Bottom of the lowest band, from local energies, in a base-centred monoclinic lattice with space group C2/c

A particle in the infinite continuum has H = −∇² + V, where

V = 1.5 C₁ + C₂
C₁ = cos x cos y
C₂ = sin(x + z) sin y

The coordinates are the phases bᵢ·r of the conventional cell's reciprocal basis, so ∇² = ∂x² + 0.5∂x∂z + 1.25∂y² + 1.5∂z², with energies in units of ħ²b₁²/2m. Reciprocal vectors G = (h, j, l) have integer entries with h + j even, and |G|² = h² + 0.5hl + 1.25j² + 1.5l². Bound the least energy E₀, which is measured from V's mean.

Bounds are rounded outwards (lower ones down, upper ones up). Percentages come from the printed numbers.

Term by term V ≥ −(1.5×1 + 1×1) = −2.5, and subdividing the cell proves V ≥ v = −1.81. To improve on E₀ ≥ −1.81, write H = (∇ + ∇S)†·(∇ + ∇S) + ε, with S real and periodic. Here ε = V + ∇²S − |∇S|² is the local energy of exp(−S). The first term is nonnegative and annihilates exp(−S), so min ε ≤ E₀ ≤ max ε (Barta).

Build S from C₁ and C₂. Each symmetrized wave C below has −∇²C = tC, so its coefficient in ∇Cᵢ·∇Cⱼ is that in CᵢCⱼ times (tᵢ + tⱼ − t)/2.

wave | t | size at most
C₁ | 2.25 | 1
C₂ | 4.25 | 1
C₃ = cos 2x | 4 | 1
C₄ = cos 2y | 5 | 1
C₅ = sin 2y sin z | 6.5 | 1
C₆ = cos 2x cos 2y | 9 | 1
C₇ = sin(2x + z) sin 2y | 11.5 | 1
C₈ = cos(2x + 2z) | 12 | 1
C₉ = cos(2x + 2z) cos 2y | 17 | 1

C₁² = 1/4 + (1/4) C₃ + (1/4) C₄ + (1/4) C₆, so |∇C₁|² = 9/16 + (1/16) C₃ − (1/16) C₄ − (9/16) C₆
C₁C₂ = (1/4) C₅ + (1/4) C₇, so ∇C₁·∇C₂ = −(5/8) C₇
C₂² = 1/4 − (1/4) C₄ − (1/4) C₈ + (1/4) C₉, so |∇C₂|² = 17/16 − (7/16) C₄ + (7/16) C₈ − (17/16) C₉

For S = s₁C₁ + s₂C₂, ε has mean −0.5625 s₁² − 1.0625 s₂², and its terms include C₁ times 1.5 − 2.25 s₁ and C₂ times 1 − 4.25 s₂.

The coefficients 2/3 and 4/17 would make ∇²S cancel V. Tuned for a term-by-term estimate, S = 0.66 C₁ + 0.23 C₂ gives
ε = −0.30123125 + 0.015 C₁ + 0.0225 C₂ − 0.027225 C₃ + 0.05036875 C₄ + 0.245025 C₆ + 0.18975 C₇ − 0.02314375 C₈ + 0.05620625 C₉.
The waves add up to at most 0.6293 in size, so E₀ ≥ −0.931.

Tuned for the true minimum, S = 0.5 C₁ + 0.2 C₂ gives
ε = −0.183125 + 0.375 C₁ + 0.15 C₂ − 0.015625 C₃ + 0.033125 C₄ + 0.140625 C₆ + 0.125 C₇ − 0.0175 C₈ + 0.0425 C₉.
Subdivision proves −0.527 ≤ ε ≤ 0.41 everywhere.

Since min ε is concave in S, it can be maximized numerically, and then proved by subdivision. The listed waves join S in order of their terms' sizes in the last ε above. The shortfall is measured from the upper end of −0.29035 ≤ E₀ ≤ −0.29034, which Ritz's method and a Schur complement give in 545 fully symmetric functions (the ground state is positive, so it has that symmetry).

waves in S | rounded coefficients of C₁, C₂ | E₀ ≥ | relative shortfall | time
C₁ and C₂ | 0.50, 0.20 | −0.527 | 82% | 65 ms
+ C₆, C₇ | 0.59, 0.21 | −0.422 | 45% | 0.1 s
+ C₄, C₈, C₉ | 0.61, 0.23 | −0.360 | 24% | 0.4 s
+ C₃, C₅ | 0.61, 0.22 | −0.337 | 16% | 1.7 s
+ 9 more from the previous row's ε | 0.64, 0.23 | −0.303 | 4.4% | 0.6 s
+ 18 more from the previous row's ε | 0.64, 0.23 | −0.2924 | 0.71% | 1.2 s

Add one wave to C₁ and C₂ and optimize again, for six of the seven others. C₃ with a rounded coefficient of −0.012 gives E₀ ≥ −0.492 (removing 15% of the shortfall), C₄ with 0.011 gives −0.475 (22%), C₆ with 0.014 gives −0.463 (27%), C₈ with −0.0024 gives −0.502 (11%) and C₉ with 0.0023 gives −0.504 (9.7%). C₇ removes little or nothing.

Second-order perturbation theory gives −1.5²×(1/4)/2.25 − 1²×(1/4)/4.25 ≈ −0.3088, which is provably too low, by about 6.4% of |E₀|.